C₈⁴⁷⁺ as a regular octagon: a lower bound from the local energy of a combination of Slater functions

An electron moves around these fixed nuclei, with positions (x, y, z) in bohr:
  1: charge 6 at (0.366, 0, 0)
  2: charge 6 at (0.259, 0.259, 0)
  3: charge 6 at (0, 0.366, 0)
  4: charge 6 at (−0.259, 0.259, 0)
  5: charge 6 at (−0.366, 0, 0)
  6: charge 6 at (−0.259, −0.259, 0)
  7: charge 6 at (0, −0.366, 0)
  8: charge 6 at (0.259, −0.259, 0)
E is the ground-state energy. In atomic units, without the constant repulsion between the nuclei, H = −∇²/2 + V, where V is the sum over the nuclei of −(charge)/(distance from the nucleus). Write Δ for ∇².
A variational calculation with many Gaussians gives E ≈ −122.77 (computed). The task is to prove a lower bound without a basis set.

Terms that are alike share a coefficient, and are written as sums:
  Σ is over all the nuclei
  Σ_K is over the pairs (1, 2), (1, 8), (2, 3), (3, 4), (4, 5), (5, 6), (6, 7) and (7, 8), 0.28 apart
  Σ_L is over the pairs (1, 5), (2, 6), (3, 7) and (4, 8), 0.73 apart
Inside a sum, a is the electron's distance from the first nucleus and b from the second. So |∇a| = 1 and Δa = 2/a, and c = ∇a·∇b is the cosine of the angle between the directions to the two nuclei. Also r² = x² + y² + z².

For a positive function P, which may have cusps but no kink across a surface, the local energy of φ = P is
  W = Hφ/φ = V − ΔP/(2P).
For any state ψ, integration by parts gives ⟨ψ|H − W|ψ⟩ = ∫|∇ψ − ψ∇φ/φ|²/2 ≥ 0, so E ≥ inf W (Barta's inequality). If P is a linear combination of fixed functions, W ≥ a given bound is one linear constraint on the coefficients for each point, so the best bound comes from linear programs, and needs no integrals. Only a few constraints are active. Adding a multiple of f to P changes W at the rate ((V − W)f − Δf/2)/P. The sum of these rates, weighted by the active constraints' Lagrange multipliers, is the rate at which the best bound starts to change, so it gives the coefficient's sign. The exception is an f that outgrows P far away, as a negative coefficient would then make P negative. Limits are for ε → 0⁺. Where W diverges, the constraint is that its leading coefficient is not negative, and the rates are those of that coefficient. The rates use the printed coefficients. Multipliers and optimized values are only computed. The multipliers add up to 1, apart from those where W diverges, and negligible ones are left out. “Proved” means that P > 0 and W ≥ the bound were verified for all configurations by interval arithmetic on boxes, with 1/r as a coordinate far away, and with each pole bounded through its coefficient. Proved bounds are rounded down, and the gaps and their percentages come from the bounds and E as printed.

Far away, W tends to −k²/2 if P falls off as exp(−kr), so the bound can only approach E if k ≤ √(−2E) ≈ 15.7. Start with equal orbitals on all the nuclei, P = Σ(exp(−13a)). At a nucleus, W has a pole with coefficient 13/P minus the charge. For one nucleus of each kind:
  nucleus 1: P ≈ 1.055, coefficient 6.322
No pole is negative, and E ≥ −181 is proved, which leaves a gap of 58 to the computed E. W is lowest at (0, 0, 0), 0.37 from nuclei 1, 2, 3, 4, 5, 6, 7 and 8, which is constraint (1).

Each new term comes from a scan of simple ones, with exponents and constants sized from the variational calculation. Every candidate in turn is added, with all the coefficients roughly optimized, and is set aside if that fails or makes them very large. One of the rest is picked by how close its bound comes to the computed E, with a penalty for a long formula. The other candidates shown are sampled afterwards, favouring those that gain, but leaving out any that beat it or nearly tie. Pairs of the candidates shown are tried too, though some may be skipped. A pair is kept only if it looks clearly better than those tried that include the term picked and have no tiny coefficient. The search also tries dropping a term that it added earlier. These tries are reported only when they are adopted.

Round 1. About 45 candidates are tried for a term βf, including these:
  f = Σ_L(ab exp(−10a − 10b)), Δf = Σ_L((2a/b + 2b/a − 20a(2 + c) − 20b(2 + c) + 2c + 200ab(1 + c)) exp(−10a − 10b)).
  f = r² exp(−13√(0.05 + r²)), Δf = (6 + 169r⁴/(0.05 + r²) + 13r⁴/((0.05 + r²)√(0.05 + r²)) − 91r²/√(0.05 + r²)) exp(−13√(0.05 + r²)). It outgrows P far away, so β ≥ 0.
  f = Σ_L((a − b)² exp(−6.5a − 6.5b)), Δf = Σ_L((4(a − b)/a − 13(a − b)²/a − 4(a − b)/b − 13(a − b)²/b + 4(1 − c) + 84.5(1 + c)(a − b)²) exp(−6.5a − 6.5b)).
  f = Σ_L((a + b)² exp(−6.5a − 6.5b)), Δf = Σ_L((4(a + b)/a − 13(a + b)²/a + 4(a + b)/b − 13(a + b)²/b + 4(1 + c) − 52(1 + c)(a + b) + 84.5(1 + c)(a + b)²) exp(−6.5a − 6.5b)). It outgrows P far away, so β ≥ 0.
  f = Σ_L((a² − b²) exp(−20a) + (b² − a²) exp(−20b)), Δf = Σ_L((−120a + 40b²/a + 400a² − 400b² + 80bc) exp(−20a) + (40a²/b − 120b − 400a² + 80ac + 400b²) exp(−20b)).
  f = Σ(a exp(−20a)), Δf = Σ((2/a − 80 + 400a) exp(−20a)).
  f = Σ_L(b exp(−13a) + a exp(−13b)), Δf = Σ_L((2/b − 26b/a + 169b − 26c) exp(−13a) + (2/a − 26a/b + 169a − 26c) exp(−13b)). It outgrows P far away, so β ≥ 0.
With all the coefficients optimized again:
  f | rate at (1) | best β | bound
  Σ_L(ab exp(−10a − 10b)) | 0.50 | 1700 | −148
  r² exp(−13√(0.05 + r²)) | −2.4 | no gain (meaning under about 1% of what is left to gain)
  Σ_L((a − b)² exp(−6.5a − 6.5b)) | −2 | −7.3 | −172
  Σ_L((a + b)² exp(−6.5a − 6.5b)) | 19 | 86 | −141
  Σ_L((a² − b²) exp(−20a) + (b² − a²) exp(−20b)) | 2.3 | 0.89 | −178
  Σ(a exp(−20a)) | −1.4 | −7.5 | −167
  Σ_L(b exp(−13a) + a exp(−13b)) | −16 | no gain
Keep Σ_L((a + b)² exp(−6.5a − 6.5b)), so that P = Σ(exp(−13a)) + β Σ_L((a + b)² exp(−6.5a − 6.5b)).
With β = 90, E ≥ −140.8 is proved, which leaves a gap of 18.
At the optimum, the active constraint is:
  (1) (0.153, 0.287, 0), 0.11 from nucleus 2: multiplier 1

Round 2. About 45 candidates are tried for a term γf, including these:
  f = Σ(a³ exp(−13a)), Δf = Σ((12a − 104a² + 169a³) exp(−13a)). It outgrows P far away, so γ ≥ 0.
  f = Σ_K(exp(−10a − 10b)), Δf = Σ_K((−20/a − 20/b + 200 + 200c) exp(−10a − 10b)).
  f = exp(−13√(0.1 + r²)), Δf = (169r²/(0.1 + r²) + 13r²/((0.1 + r²)√(0.1 + r²)) − 39/√(0.1 + r²)) exp(−13√(0.1 + r²)).
  f = Σ_K(exp(−6.5a − 6.5b)), Δf = Σ_K((−13/a − 13/b + 84.5(1 + c)) exp(−6.5a − 6.5b)).
  f = Σ_L(exp(−6.5a − 6.5b)/(a + b)), Δf = Σ_L((−13/(a(a + b)) − 13/(b(a + b)) + 84.5(1 + c)/(a + b) − 2/(a(a + b)²) − 2/(b(a + b)²) + 26(1 + c)/(a + b)² + 4(1 + c)/(a + b)³) exp(−6.5a − 6.5b)).
With all the coefficients optimized again:
  f | rate at (1) | best γ | bound
  Σ(a³ exp(−13a)) | −0.046 | no gain
  Σ_K(exp(−10a − 10b)) | 5.1 | 9.9 | −136.0
  exp(−13√(0.1 + r²)) | −0.057 | −44 | −138.1
  Σ_K(exp(−6.5a − 6.5b)) | 8.0 | 12 | −131.7
  Σ_L(exp(−6.5a − 6.5b)/(a + b)) | −0.0082 | no gain
Keep Σ_K(exp(−6.5a − 6.5b)), so that P = Σ(exp(−13a)) + β Σ_L((a + b)² exp(−6.5a − 6.5b)) + γ Σ_K(exp(−6.5a − 6.5b)).
With γ = 10 and β = 180, E ≥ −131.8 is proved, which leaves a gap of 9.0.

Round 3. So far k = 13. Try other values in P = Σ(exp(−ka)) + β Σ_L((a + b)² exp(−0.5ka − 0.5kb)) + γ Σ_K(exp(−0.5ka − 0.5kb)), optimizing the coefficients for each:
  k = 11: −134.5
  k = 12: −133.1
  k = 13: −131.7
  k = 14: set aside (meaning that the optimization failed, or made a coefficient far larger)
  k = 15: set aside
So k stays at 13.

Round 4. About 40 candidates are tried for a term δf, including these:
  f = r² exp(−13√(0.05 + r²)).
  f = Σ_L(b exp(−13a) + a exp(−13b)).
  f = Σ_K(b² exp(−13a) + a² exp(−13b)), Δf = Σ_K((6 − 26b²/a + 169b² − 52bc) exp(−13a) + (6 − 26a²/b + 169a² − 52ac) exp(−13b)).
  f = z² exp(−13√(0.1 + r²))/(0.1 + r²), Δf = (2/(0.1 + r²) − 91z²/((0.1 + r²)√(0.1 + r²)) − 14z²/(0.1 + r²)² + 169r²z²/(0.1 + r²)² + 65r²z²/((0.1 + r²)²√(0.1 + r²)) + 8r²z²/(0.1 + r²)³) exp(−13√(0.1 + r²)).
  f = Σ(exp(−20a)), Δf = Σ((400 − 40/a) exp(−20a)).
  f = exp(−20√(0.1 + r²)), Δf = (400r²/(0.1 + r²) + 20r²/((0.1 + r²)√(0.1 + r²)) − 60/√(0.1 + r²)) exp(−20√(0.1 + r²)).
  f = Σ_L((a² − b²) exp(−20a) + (b² − a²) exp(−20b)).
With all the coefficients optimized again:
  f | best δ | bound
  r² exp(−13√(0.05 + r²)) | 210 | −131.4
  Σ_L(b exp(−13a) + a exp(−13b)) | −0.79 | −130.8
  Σ_K(b² exp(−13a) + a² exp(−13b)) | −2.6 | −130.9
  z² exp(−13√(0.1 + r²))/(0.1 + r²) | −220 | −130.1
  Σ(exp(−20a)) | no gain
  exp(−20√(0.1 + r²)) | −250 | −131.2
  Σ_L((a² − b²) exp(−20a) + (b² − a²) exp(−20b)) | −21 | −131.6
Keep z² exp(−13√(0.1 + r²))/(0.1 + r²), so that P = Σ(exp(−13a)) + β Σ_L((a + b)² exp(−6.5a − 6.5b)) + γ Σ_K(exp(−6.5a − 6.5b)) + δz² exp(−13√(0.1 + r²))/(0.1 + r²).
With δ = −210, γ = 12 and β = 183, E ≥ −130.2 is proved, which leaves a gap of 7.4.

Round 5. About 40 candidates are tried for a term ηf, including these:
  f = Σ_K(exp(−20a − 20b)), Δf = Σ_K((−40/a − 40/b + 800 + 800c) exp(−20a − 20b)).
  f = Σ_K(exp(−10a − 10b)).
  f = Σ_L(exp(−13a − 6.5b) + exp(−6.5a − 13b)), Δf = Σ_L((−26/a − 13/b + 211.25 + 169c) exp(−13a − 6.5b) + (−13/a − 26/b + 211.25 + 169c) exp(−6.5a − 13b)).
  f = Σ_L((a − b)² exp(−6.5a − 6.5b)).
  f = Σ(a exp(−20a)).
With all the coefficients optimized again:
  f | best η | bound
  Σ_K(exp(−20a − 20b)) | −30 | −129.0
  Σ_K(exp(−10a − 10b)) | −8.5 | −129.2
  Σ_L(exp(−13a − 6.5b) + exp(−6.5a − 13b)) | 48 | −128.1
  Σ_L((a − b)² exp(−6.5a − 6.5b)) | 190 | −127.3
  Σ(a exp(−20a)) | no gain
Keep Σ_L((a − b)² exp(−6.5a − 6.5b)), so that P = Σ(exp(−13a)) + β Σ_L((a + b)² exp(−6.5a − 6.5b)) + γ Σ_K(exp(−6.5a − 6.5b)) + δz² exp(−13√(0.1 + r²))/(0.1 + r²) + η Σ_L((a − b)² exp(−6.5a − 6.5b)).
With η = 200, δ = −90, γ = 3 and β = 130, E ≥ −127.5 is proved, which leaves a gap of 4.7.

In all, P = Σ(exp(−13a)) + 130 Σ_L((a + b)² exp(−6.5a − 6.5b)) + 3 Σ_K(exp(−6.5a − 6.5b)) − 90z² exp(−13√(0.1 + r²))/(0.1 + r²) + 200 Σ_L((a − b)² exp(−6.5a − 6.5b))
gives E ≥ −127.5. The gap is 3.9% of the binding energy, −E.